Raising a lower bound with batches of operators: one C–C π bond and two C–H σ bonds of methylenecyclobutane with the three bonds at C1 in one plane

Methylenecyclobutane (C₅H₈, SMILES C=C1CCC1, with its heavy atoms numbered from the left), with the three bonds at C1 in one plane. Bond lengths in Å: C1–C2 1.32; C1–H6, C1–H7 1.08. We keep 6 electrons in 6 atom-centred combinations of RHF/6-31G orbitals, and freeze the other 32. They are 1 = sp(C1→H6), 2 = s(H6), 3 = sp(C1→H7), 4 = s(H7), 5 = p(C1), 6 = p(C2).

Let a_p and b_p remove an up and a down electron from orbital p, and E_pq = a_p†a_q + b_p†b_q. Then H = Σ h_pq E_pq + ½ Σ (pq|rs) (E_pq E_rs − δ_qr E_ps) is defined by these rounded integrals, with h_pq = h_qp and (pq|rs) = (qp|rs) = (rs|pq). Any others are set to zero. That can drop small repulsion integrals, apart from their mean field, which we add to h. With that and the rounding, this H is only a model of the active space. Energies are in millihartree.
h11 = −2806, h22 = −2062, h33 = −2806, h44 = −2062, h55 = −2545, h66 = −1737, h12 = −400, h13 = −107, h14 = −57, h23 = −57, h24 = −41, h34 = −400, h56 = −119
(11|11) = 807, (11|22) = 498, (11|33) = 653, (11|44) = 373, (11|55) = 604, (11|66) = 321, (22|22) = 818, (22|33) = 373, (22|44) = 253, (22|55) = 373, (22|66) = 231, (33|33) = 807, (33|44) = 498, (33|55) = 604, (33|66) = 321, (44|44) = 818, (44|55) = 373, (44|66) = 231, (55|55) = 594, (55|66) = 334, (66|66) = 631
(12|12) = 13, (13|13) = 66, (14|14) = 7, (15|15) = 67, (16|16) = 2, (23|23) = 7, (25|25) = 4, (34|34) = 13, (35|35) = 67, (36|36) = 2, (45|45) = 4, (56|56) = 6
(11|13) = 22, (11|14) = 26, (11|23) = 8, (11|24) = −5, (11|34) = −24, (11|56) = −19, (22|12) = 21, (22|13) = 17, (22|14) = 17, (22|23) = −26, (22|24) = −6, (22|34) = −9, (22|56) = −6, (33|12) = −24, (33|13) = 22, (33|14) = 8, (33|23) = 26, (33|24) = −5, (33|56) = −19, (44|12) = −9, (44|13) = 17, (44|14) = −26, (44|23) = 17, (44|24) = −6, (44|34) = 21, (44|56) = −6, (55|12) = −12, (55|13) = 9, (55|14) = 14, (55|23) = 14, (55|24) = −4, (55|34) = −12, (55|56) = −12, (66|12) = −6, (66|13) = −30, (66|14) = 8, (66|23) = 8, (66|24) = −2, (66|34) = −6, (66|56) = −14
(12|13) = 5, (12|23) = −3, (13|14) = −6, (13|23) = −6, (13|34) = 5, (13|56) = −5, (14|34) = −3, (15|16) = −6, (15|25) = 3, (15|35) = 31, (15|36) = −5, (15|45) = 3, (16|35) = −5, (25|35) = 3, (35|36) = −6, (35|45) = 3

E₀ is the lowest energy of this finite-basis H for 6 electrons with total spin 0. ⟨H⟩ is linear in the moments γ_pq = ⟨E_pq⟩ and Γ(pq|rs) = ⟨E_pq E_rs⟩ − δ_qr γ_ps, the spin-free one- and two-electron reduced density matrices (RDMs). As H is real, we can take the state to be real, with γ_pq = γ_qp and Γ(pq|rs) = Γ(rs|pq) = Γ(qp|sr). Minimizing ⟨H⟩ over all values of the moments that meet a chosen set of necessary conditions is a semidefinite program, and gives a lower bound (the variational 2-RDM method, or bootstrap).

Our operators are the excitations E_pq, the triplet excitations M_pq = √6 b_p†a_q, the singlet pairs S_pq = b_q a_p + b_p a_q, the triplet pairs T_pq = √6 a_q a_p, the hole pairs S† and T†, and c_p = √2 a_p and c†. The square roots only clear fractions. Averaging a state over all directions of its spin leaves γ and Γ unchanged, so we always do so, for trial states too. Then γ and Γ determine the averages of our operators' products.

The N-representability conditions that we impose are:
- Sum rules, two for the number of electrons and one for the total spin: Σ γ_pp = 6, Σ_r Γ(pq|rr) = 5γ_pq and Σ_r Γ(pr|rq) = −γ_pq.
- Box bounds: 0 ≤ γ_pp ≤ 2, 0 ≤ Γ(pp|qq) ≤ 4, and any other γ is within ±1 and Γ within ±2.
- ⟨A†A⟩ ≥ 0 for each single operator A above.
- The square O†O has ⟨O†O⟩ ≥ 0 for every real combination O of the operators in a chosen basis, so that their moment matrix ⟨A†B⟩ is positive semidefinite. It has a block for each type of operator, and the constant 1 counts as type E. Complete blocks give the P (S, T), Q (S†, T†) and G (E, M) conditions.

This H is small enough to diagonalize, so we do that first. To make a trial state, we take the main kets of the exact lowest state, and optimize and round their amplitudes. This trial state, which we don't normalize, gives an upper bound. In its kets, pq creates the singlet pair a_p†b_q† + a_q†b_p†, and pp creates a_p†b_p†.
ψ = 50|11 34 56⟩ + 50|12 33 56⟩ + 49|12 34 56⟩ + 44|11 33 56⟩ + 38|11 44 56⟩ + 38|12 34 55⟩ + 38|12 44 56⟩ + 38|22 33 56⟩ + 38|22 34 56⟩ + 35|11 34 55⟩ + 35|12 33 55⟩ + 32|11 33 66⟩ + 32|11 34 66⟩ + 32|12 33 66⟩ + 31|12 34 66⟩ + 30|11 33 55⟩ + 30|12 44 55⟩ + 30|22 34 55⟩ + 29|11 44 55⟩ + 29|22 33 55⟩ + 25|22 44 56⟩ + 23|11 44 66⟩ + 23|22 33 66⟩ + 21|12 44 66⟩ + 21|22 34 66⟩ + 21|22 44 55⟩ + 13|22 44 66⟩ + 3|11 35 46⟩ + 3|14 25 36⟩ + 3|15 26 33⟩ + 3|16 23 45⟩ + 2|15 26 44⟩ + 2|22 35 46⟩ − |12 55 66⟩ − |34 55 66⟩
Its energy is U ≈ −9793.785, and its correlation energy, counted from the determinant of its most occupied natural orbitals, is 60. The orbitals hold 1.11, 0.89, 1.11, 0.89, 1.06 and 0.94 electrons. By the gap we mean U minus the lower bound, and by a gain or loss a rise or fall of the lower bound. We also solve with complete blocks beforehand, and use that bound and E₀ to judge our progress and decide when to stop.

We start from 57 operators, and add 6 by a quick search that, after each solve, takes the candidate with the highest estimated gain per operator. That gives this basis:
Complete blocks: M, S
Block E: E11, E12, E33, E44, E56, E66
The bound is then −9839.6.

For a large molecule, one solve for each operator is too slow, so here we add batches of up to 6. A candidate is an operator or small group that would give its block a negative eigenvalue at the minimizer, and its square is that of the lowest eigenvector. In each round we shortlist up to 80 candidates, by cheap estimates that use ψ. Choices are made before rounding, and ties or very near ties are broken arbitrarily. Gains, losses and computed bounds follow from the rounded gaps, so a very small gain or loss shows as zero. Moments, matrix entries, weights and other diagnostics are each rounded from unrounded values, so they can disagree in the last digits, or show as zero when small. Numbers are computed in floating point unless they are called proved. Proved bounds are rounded outwards, and the windows between them come from the printed numbers, as do percentages. By the minimizer we mean the optimal moments, taken near their analytic centre if they aren't unique.

If a square averages to −v at the minimizer, forcing it up to zero should raise the bound by about kv²/2, where k is its stiffness. A new operator often gains more than that, since it allows other squares too. One extra solve gives the stiffness of every square: 1/k = gᵀ(∇²Φ)⁻¹g, where g is the gradient of that average with respect to the independent moments, and Φ = −μ Σ log det is the interior-point solver's barrier, summed over the blocks and scalar inequalities, at the central path's point with μ = gap/200.

Candidates can overlap, if they push the minimizer the same way. With C_ij = g_iᵀ(∇²Φ)⁻¹g_j, the overlap of two is C_ij/√(C_ii C_jj), and a batch's joint estimate is the maximum of w·v − wᵀCw/2 over weights w ≥ 0. We fill batches in several ways: by violation per operator, by estimate per operator, by whatever adds most to the joint estimate per operator, and by estimate within each of the two most promising blocks, if that gives a full batch that is new. To offset the factors √6, we divide the violations in blocks M, T and T† by 3 before comparing them. We then solve again for each batch and keep the best. The gains of single candidates and pairs are shown only for comparison, and the pairs are mostly those with the lowest and highest overlaps.

The dual solution is a certificate: it writes ⟨H⟩ as the bound plus nonnegative terms, such as weighted squares. A term's slack is its value in ψ, so the slacks add up to the gap and show where the bound, or ψ, falls short. In a tight certificate, an operator's square can therefore have a large weight only if the operator nearly annihilates ψ. A certificate's split into squares isn't unique, so squares that we quote in different places can come from different splits.

Round 1. The gap is 45.8.
Terms with most slack, taking at most one from each block: the square of E11 − 0.87 E66 − 0.6 E12 + 0.57 E33 + … with weight 72 has 14; the square of M43 − M32 − 0.86 M44 − 0.83 M41 + … with weight 25 has 4.3; the square of S44 + 0.73 S22 − 0.58 S34 − 0.39 S56 + … with weight 66 has 3.5.
The candidates in any of the batches:
add | lowest eigenvector of the enlarged matrix | eigenvalue −v | eigenvector's square in ψ | k | kv²/2 | gain
E21 | 0.7 E11 − 0.5 E66 + 0.4 E21 − 0.4 E44 + … | −0.061 | 0.052 | 3000 | 5.6 | 7.9
E22 | 0.6 E22 + 0.4 E11 − 0.4 E44 − 0.3 E33 + … | −0.067 | 0.0074 | 1200 | 2.7 | 7.0
E24 | 0.7 E66 − 0.5 E33 + 0.4 E56 + 0.1 E24 + … | −0.0086 | 0.068 | 4700 | 0.2 | 0.5
E34 | 0.5 E33 − 0.5 E34 + 0.5 E11 − 0.3 E44 + … | −0.045 | 0.080 | 1600 | 1.6 | 2.3
E34, E55 | 0.6 E55 − 0.5 E44 − 0.4 E34 + 0.3 E11 + … | −0.15 | 0.089 | 430 | 4.8 | 7.1
E43 | 0.6 E66 + 0.4 E44 − 0.4 E43 − 0.4 E33 + … | −0.073 | 0.061 | 1700 | 4.5 | 6.3
E55 | 0.6 E55 − 0.5 E44 + 0.5 E11 − 0.3 E56 + … | −0.083 | 0.093 | 590 | 2.0 | 2.5
E65 | 0.8 E66 − 0.4 E11 − 0.3 E33 − 0.3 E65 + … | −0.045 | 0.066 | 2800 | 2.8 | 5.6
S12†, S22† | 0.8 S22† + 0.7 S12† | −0.10 | 0.008 | 710 | 3.6 | 4.0
S34†, S44† | 0.8 S44† + 0.7 S34† | −0.066 | 0.0069 | 830 | 1.8 | 2.4
S55†, S56† | 0.9 S55† + 0.5 S56† | −0.011 | 0.0023 | 570 | <0.1 | 0.1
Some pairs of them:
one | other | overlap | gain from both
E21 | E34 | 0.08 | 11.2
E21 | E55 | 0.63 | 8.2
E22 | S12†, S22† | 0.67 | 7.3
E65 | S55†, S56† | −0.38 | 6.6
The batches:
filled by | candidates | sum of estimates | joint estimate | gain
most violated | E55; E43; E22; E21; S12†, S22† | 18.4 | 8.7 | 19.3
highest estimates | E21; E43; E65; E22; E34, E55 | 20.4 | 8.5 | 25.2
best joint estimate | E21; E43; E34; S34†, S44†; E24 | 13.7 | 10 | 16.2
block S† only | S12†, S22†; S34†, S44†; S55†, S56† | 5.4 | 3.8 | 7.9
We keep E21, E22, E34, E43, E55 and E65. The operator E65 − 1.1 E66 takes an electron from the antibonding combination of p(C1) and p(C2), φ5 − 1.1φ6 (where φ_p is orbital p), which holds only 0.07 electrons. So its square averages to only 0.22 in ψ, against 1.7 for E65 alone. The new certificate has E65 in the square of E66 + 0.32 E56 − 0.29 E22 − 0.28 E65 + …, with weight 156, and its cross terms with E65 supply −88 of the coefficient −238 of γ56 in ⟨H⟩.

Round 2. The gap is 20.57.
Terms with most slack: the square of S55 + 0.84 S13 − 0.79 S56 − 0.63 S12 + … with weight 29 has 3.3; the square of M16 + M36 + 0.76 M26 + 0.76 M46 + … with weight 7.0 has 2.6; the square of E22 + E44 − 0.82 E11 − 0.82 E33 + … with weight 57 has 1.4.
The off-diagonal moments that lower the minimizer's energy most, relative to ψ, are Γ(13|66) = 0.12 (0.00 in ψ; coefficient −60 in ⟨H⟩, counting every term with this moment), Γ(13|13) = −0.04 (0.00 in ψ; coefficient 66 in ⟨H⟩), Γ(15|15) = −0.04 (0.00 in ψ; coefficient 67 in ⟨H⟩) and Γ(35|35) = −0.04 (0.00 in ψ; coefficient 67 in ⟨H⟩).
The candidates in any of the batches:
add | eigenvector | −v | in ψ | k | kv²/2 | gain
E13 | 0.6 E66 − 0.5 E55 + 0.4 E56 − 0.3 E13 + … | −0.043 | 0.042 | 360 | 0.33 | 1.29
E23 | 0.6 E66 − 0.5 E55 + 0.4 E56 + 0.2 E23 + … | −0.018 | 0.019 | 820 | 0.13 | 0.57
E24 | 0.6 E66 − 0.5 E55 + 0.4 E56 + 0.3 E24 + … | −0.042 | 0.041 | 340 | 0.30 | 1.06
E31 | 0.6 E66 − 0.5 E55 + 0.4 E56 − 0.3 E31 + … | −0.043 | 0.042 | 360 | 0.33 | 1.29
E32 | 0.6 E55 − 0.5 E66 − 0.4 E56 + 0.2 E32 + … | −0.016 | 0.016 | 1000 | 0.13 | 0.78
E41 | 0.6 E66 − 0.5 E55 + 0.4 E56 + 0.2 E41 + … | −0.018 | 0.019 | 820 | 0.13 | 0.57
E42 | 0.6 E66 − 0.5 E55 + 0.4 E56 + 0.3 E42 + … | −0.042 | 0.041 | 340 | 0.30 | 1.06
S33†, S34†, S55†, S56† | 0.6 S55† + 0.6 S33† + 0.4 S34† + 0.3 S56† | −0.054 | 0.0055 | 860 | 1.3 | 0.68
Some pairs of them:
one | other | overlap | gain from both
E13 | E24 | 0.95 | 2.11
E23 | E32 | −0.35 | 1.69
E31 | E41 | 0.83 | 1.84
E31 | E42 | 0.95 | 2.11
The batches:
filled by | candidates | sum of estimates | joint estimate | gain
most violated | E13; E31; E24; E42; E23; E41 | 1.52 | 0.42 | 4.32
highest estimates | E13; E31; S33†, S34†, S55†, S56† | 1.96 | 2.3 | 2.83
best joint estimate | E13; S33†, S34†, S55†, S56†; E32 | 1.76 | 2.3 | 2.92
We keep E13, E23, E24, E31, E41 and E42. The operator E23 + 1.1 E13 puts an electron into the bonding combination of s(H6) and sp(C1→H6), φ2 + 1.1φ1, which already holds 1.98 electrons. So its square averages to only 0.023 in ψ, against 0.62 for E23 alone. The new certificate has E23 in the square of E11 + 0.88 E31 − 0.81 E33 + 0.41 E23 + …, with weight 37.

Round 3. The gap is 16.25.
The candidates in any of the batches:
add | eigenvector | −v | in ψ | k | kv²/2 | gain
E14 | 0.5 E14 + 0.5 E55 + 0.3 E24 − 0.3 E56 + … | −0.014 | 0.0043 | 1800 | 0.18 | 0.42
E15, E26, E35, E46 | 0.5 E15 + 0.5 E35 + 0.5 E26 + 0.5 E46 | −0.039 | 0.022 | 2400 | 1.8 | 1.56
E32 | 0.5 E32 + 0.5 E55 + 0.3 E42 − 0.3 E56 + … | −0.014 | 0.0043 | 1800 | 0.18 | 0.42
S33†, S34†, S55†, S56† | 0.6 S55† + 0.6 S33† + 0.4 S34† + 0.3 S56† | −0.065 | 0.0056 | 1200 | 2.5 | 0.98
Some pairs of them:
one | other | overlap | gain from both
E14 | E15, E26, E35, E46 | 0.40 | 1.77
E14 | S33†, S34†, S55†, S56† | −0.09 | 1.43
E15, E26, E35, E46 | E32 | 0.40 | 1.77
The batches:
filled by | candidates | sum of estimates | joint estimate | gain
most violated | S33†, S34†, S55†, S56†; E14; E32 | 2.86 | 3.0 | 2.04
highest estimates | S33†, S34†, S55†, S56†; E14; E32 | 2.86 | 3.0 | 2.04
best joint estimate | S33†, S34†, S55†, S56†; E14; E32 | 2.86 | 3.0 | 2.04
block E only | E15, E26, E35, E46; E14; E32 | 2.16 | 1.8 | 2.18
We keep E14, E15, E26, E32, E35 and E46. To see why E15 and E26 go together, note that E15|12 34 55⟩ = −E26|11 34 56⟩. These kets have amplitudes 38 and 50 in ψ, so they cancel in E15 + 0.76 E26. Its square averages to 0.052 in ψ, against 0.45 for E15 alone. The new certificate has E26 in the square of E15 + E35 + 0.93 E26 + 0.93 E46, with weight 23.

Round 4. The gap is 14.07.
Slack in each block or other part of the certificate, leaving out any that rounds to zero: single operators 0.4, E 4.1, M 6.2, S 3.4.
Terms with most slack: the square of S55 − 0.92 S56 + 0.63 S11 + 0.63 S33 + … with weight 36 has 2.4; the square of E15 + E35 + 0.93 E26 + 0.93 E46 with weight 23 has 1.9; the square of M15 + M35 + 0.87 M25 + 0.87 M45 + … with weight 6.0 has 1.8.
Off the diagonal, the energy is lowered most by Γ(15|15) = −0.05 (0.00 in ψ; coefficient 67 in ⟨H⟩), Γ(35|35) = −0.05 (0.00 in ψ; coefficient 67 in ⟨H⟩), Γ(15|51) = −0.642 (−0.612 in ψ; coefficient 67 in ⟨H⟩) and Γ(35|53) = −0.642 (−0.612 in ψ; coefficient 67 in ⟨H⟩).
The candidates in any of the batches:
add | eigenvector | −v | in ψ | k | kv²/2 | gain
E25 | 0.8 E15 + 0.4 E26 + 0.3 E25 + 0.3 E35 + … | −0.0057 | 0.013 | 11000 | 0.18 | 0.31
E25, E51, E62 | 0.5 E15 + 0.5 E51 + 0.5 E62 + 0.3 E35 + … | −0.023 | 0.019 | 2900 | 0.77 | 0.83
E45 | 0.8 E35 + 0.4 E46 + 0.3 E45 + 0.3 E15 + … | −0.0057 | 0.013 | 11000 | 0.18 | 0.31
E45, E53, E64 | 0.5 E35 + 0.5 E53 + 0.5 E64 + 0.3 E15 + … | −0.023 | 0.019 | 2900 | 0.77 | 0.83
E51, E62 | 0.5 E62 + 0.5 E35 + 0.5 E51 + 0.5 E46 + … | −0.014 | 0.023 | 2200 | 0.22 | 0.32
S33†, S34†, S55†, S56† | 0.6 S33† + 0.6 S55† + 0.4 S34† + 0.3 S56† | −0.068 | 0.0061 | 1300 | 3.0 | 1.01
Some pairs of them:
one | other | overlap | gain from both
E25 | E45 | −0.28 | 0.64
E45, E53, E64 | E51, E62 | 0.35 | 1.05
E45, E53, E64 | S33†, S34†, S55†, S56† | 0.27 | 1.43
The batches:
filled by | candidates | sum of estimates | joint estimate | gain
most violated | S33†, S34†, S55†, S56†; E51, E62 | 3.22 | 3.1 | 1.37
highest estimates | S33†, S34†, S55†, S56†; E25; E45 | 3.36 | 3.6 | 1.64
best joint estimate | S33†, S34†, S55†, S56†; E45; E25 | 3.36 | 3.6 | 1.64
block E only | E25, E51, E62; E45, E53, E64 | 1.54 | 1.4 | 1.84
We keep E25, E45, E51, E53, E62 and E64. The operator E25 + 1.1 E15 puts an electron into the bonding combination of s(H6) and sp(C1→H6), φ2 + 1.1φ1, which already holds 1.98 electrons. So its square averages to only 0.023 in ψ, against 0.61 for E25 alone. The new certificate has E25 in the square of E15 + 0.64 E51 + 0.62 E25 + 0.59 E62 + …, with weight 26.

Round 5. The gap is 12.23.
The candidates in any of the batches:
add | eigenvector | −v | in ψ | k | kv²/2 | gain
E16 | 0.6 E26 − 0.4 E51 + 0.4 E16 − 0.4 E62 + … | −0.0078 | 0.014 | 3200 | 0.10 | 0.17
E36 | 0.6 E46 − 0.4 E53 + 0.4 E36 − 0.4 E64 + … | −0.0078 | 0.014 | 3200 | 0.10 | 0.17
E52 | 0.7 E51 − 0.4 E52 + 0.3 E62 − 0.3 E26 + … | −0.012 | 0.013 | 7300 | 0.53 | 0.70
E54 | 0.7 E53 − 0.4 E54 + 0.3 E64 − 0.3 E46 + … | −0.012 | 0.013 | 7300 | 0.53 | 0.70
E61 | 0.6 E62 − 0.5 E15 − 0.4 E61 + 0.3 E35 + … | −0.012 | 0.0089 | 1500 | 0.11 | 0.23
E63 | 0.6 E64 − 0.5 E35 − 0.4 E63 + 0.3 E15 + … | −0.012 | 0.0089 | 1500 | 0.11 | 0.23
S11†, S12†, S55†, S56† | 0.6 S55† + 0.6 S11† + 0.4 S12† + 0.3 S56† | −0.049 | 0.0048 | 790 | 0.95 | 0.61
Some pairs of them:
one | other | overlap | gain from both
E16 | E52 | 0.47 | 0.75
E16 | S11†, S12†, S55†, S56† | −0.07 | 0.68
E36 | E54 | 0.47 | 0.75
E36 | E63 | 0.30 | 0.36
The batches:
filled by | candidates | sum of estimates | joint estimate | gain
most violated | E52; E54; S11†, S12†, S55†, S56† | 2.01 | 1.9 | 1.84
highest estimates | E52; E54; S11†, S12†, S55†, S56† | 2.01 | 1.9 | 1.84
best joint estimate | E52; E54; S11†, S12†, S55†, S56† | 2.01 | 1.9 | 1.84
block E only | E52; E54; E61; E63; E16; E36 | 1.48 | 1.2 | 2.07
We keep E16, E36, E52, E54, E61 and E63. The operator E61 − 1.1 E62 takes an electron from the antibonding combination of sp(C1→H6) and s(H6), φ1 − 1.1φ2, which holds only 0.017 electrons. So its square averages to only 0.023 in ψ, against 0.61 for E61 alone. The new certificate has E61 in the square of E62 + 0.64 E53 + 0.62 E64 + 0.59 E51 − 0.46 E61 + …, with weight 20, and its cross terms with E61 supply −11 of the coefficient −12 of Γ(15|61) in ⟨H⟩.

Round 6. The gap is 10.16.
Terms with most slack: the square of S56 − 0.86 S66 − 0.67 S55 + 0.44 S12 + … with weight 54 has 1.8; the square of E51 + E53 + 0.71 E62 + 0.71 E64 + … with weight 36 has 1.8.
Off the diagonal, the energy is lowered most by Γ(15|15) = −0.028 (−0.001 in ψ; coefficient 67 in ⟨H⟩), Γ(35|35) = −0.028 (−0.001 in ψ; coefficient 67 in ⟨H⟩), Γ(13|13) = −0.024 (0.000 in ψ; coefficient 66 in ⟨H⟩) and Γ(15|51) = −0.623 (−0.612 in ψ; coefficient 67 in ⟨H⟩).
The candidates in any of the batches:
add | eigenvector | −v | in ψ | k | kv²/2 | gain
S11†, S12†, S55†, S56† | 0.6 S11† + 0.6 S55† + 0.4 S12† + 0.3 S56† | −0.026 | 0.0040 | 820 | 0.28 | 0.38
T12, T34 | 0.7 T12 + 0.7 T34 | −0.0044 | 0.0032 | 7500 | 0.07 | 0.15
T12†, T56† | 0.8 T56† + 0.7 T12† | −0.0068 | 0.0034 | 2200 | 0.05 | 0.06
Some pairs of them:
one | other | overlap | gain from both
S11†, S12†, S55†, S56† | T12, T34 | 0.03 | 0.52
S11†, S12†, S55†, S56† | T12†, T56† | −0.30 | 0.56
T12, T34 | T12†, T56† | 0.05 | 0.21
The batches:
filled by | candidates | sum of estimates | joint estimate | gain
most violated | S11†, S12†, S55†, S56†; T12†, T56† | 0.33 | 0.45 | 0.56
highest estimates | S11†, S12†, S55†, S56†; T12, T34 | 0.35 | 0.35 | 0.52
best joint estimate | S11†, S12†, S55†, S56†; T12†, T56† | 0.33 | 0.45 | 0.56
We keep S11†, S12†, S55†, S56†, T12† and T56†. The operator S56† + 1.1 S55† puts an electron into the bonding combination of p(C2) and p(C1), φ6 + 1.1φ5, which already holds 1.93 electrons. So its square averages to only 0.14 in ψ, against 1.3 for S56† alone. The new certificate has S56† in the square of S11† + 0.71 S12† + 0.61 S55† + 0.35 S56†, with weight 15.

Round 7. The gap is 9.60.
The candidates in any of the batches:
add | eigenvector | −v | in ψ | k | kv²/2 | gain
S13† | 0.7 S11† + 0.5 S12† + 0.4 S55† + 0.017 S13† + … | −0.00011 | 0.0030 | 27000 | <0.01 | 0.01
S22† | 0.6 S12† + 0.5 S22† + 0.5 S55† + 0.3 S11† + … | −0.0033 | 0.0020 | 2500 | 0.01 | 0.03
S33†, S34† | 0.6 S33† + 0.5 S55† + 0.4 S11† + 0.4 S34† + … | −0.037 | 0.0073 | 940 | 0.64 | 0.89
S44† | 0.7 S11† + 0.5 S12† + 0.5 S55† + 0.06 S44† + … | −0.0032 | 0.0062 | 16000 | 0.08 | 0.10
S66† | 0.6 S66† + 0.6 S11† + 0.4 S56† + 0.4 S12† + … | −0.0030 | 0.0027 | 490 | <0.01 | 0.01
T12, T34 | 0.8 T12 + 0.6 T34 | −0.0039 | 0.0032 | 8200 | 0.06 | 0.15
T34† | 0.7 T34† + 0.6 T56† + 0.4 T12† | −0.0079 | 0.0031 | 2500 | 0.08 | 0.11
Some pairs of them:
one | other | overlap | gain from both
S13† | S44† | 0.79 | 0.10
S22† | S33†, S34† | 0.05 | 0.92
S33†, S34† | S44† | 0.31 | 0.90
S33†, S34† | T34† | −0.30 | 1.21
The batches:
filled by | candidates | sum of estimates | joint estimate | gain
most violated | S33†, S34†; S22†; S44†; S66†; T34† | 0.81 | 0.94 | 1.36
highest estimates | S33†, S34†; S44†; T34†; T12, T34 | 0.86 | 1.0 | 1.38
best joint estimate | S33†, S34†; T34†; T12, T34; S66† | 0.78 | 1.0 | 1.41
block S† only | S33†, S34†; S44†; S22†; S66†; S13† | 0.73 | 0.65 | 0.97
We keep S33†, S34†, S66†, T12, T34 and T34†. Note that S33†|12 44 56⟩ = −S34†|12 34 56⟩. These kets have amplitudes 38 and 49 in ψ, so they cancel in S33† + 0.78 S34†. Its square averages to 0.0044 in ψ, against 0.63 for S33† alone. The new certificate has S34† in the square of S11† + S33† + 0.68 S12† + 0.68 S34† + …, with weight 17.

With 42 operators added, the bound is −9801.98 and the gap is 8.19. We stop here, because little is left to gain in this way.

To judge what completing one block would gain, we can add up kv²/2 over the negative eigenvectors that it would have at the last minimizer:
block | lowest eigenvalue | Σ kv²/2 | gain
E | 0 | 0 | 0.00
S† | −0.022 | 0.29 | 0.48
T | −0.0027 | 0.02 | 0.07
T† | −0.0039 | 0.03 | 0.06
Completing every block, which gives all of P, Q and G, would leave a gap of 7.52. Adding the T1 and T2 conditions as well, ⟨O†O + OO†⟩ ≥ 0 for every cubic O, would leave 2.347.

The sum-of-squares certificate for the conditions that we chose, rounded to rational numbers and verified in exact arithmetic, proves E₀ ≥ −9801.98. These are some of its main squares:
weight | operator | slack
279 | E44 + 0.47 E34 − 0.39 E11 − 0.35 E43 + … | 0.5
246 | E22 + 0.53 E12 − 0.44 E33 − 0.4 E21 + … | 0.4
156 | E66 − 0.55 E11 − 0.55 E33 + 0.36 E56 + … | 0.2
111 | M33 − 0.45 M34 + 0.38 M44 + 0.32 M43 + … | 0.5
100 | E11 − 0.93 E33 − 0.48 E12 + 0.44 E34 + … | 0.4
74 | M11 − 0.69 M12 + 0.54 M21 + 0.16 M55 + … | 0.4

With the trial state, we have proved −9801.98 ≤ E₀ ≤ −9793.78, a window of 8.20, or 14% of ψ's correlation energy. Our earlier diagonalization gave E₀ ≈ −9796.09, so the lower bound is off by 5.89 and the upper by 2.31.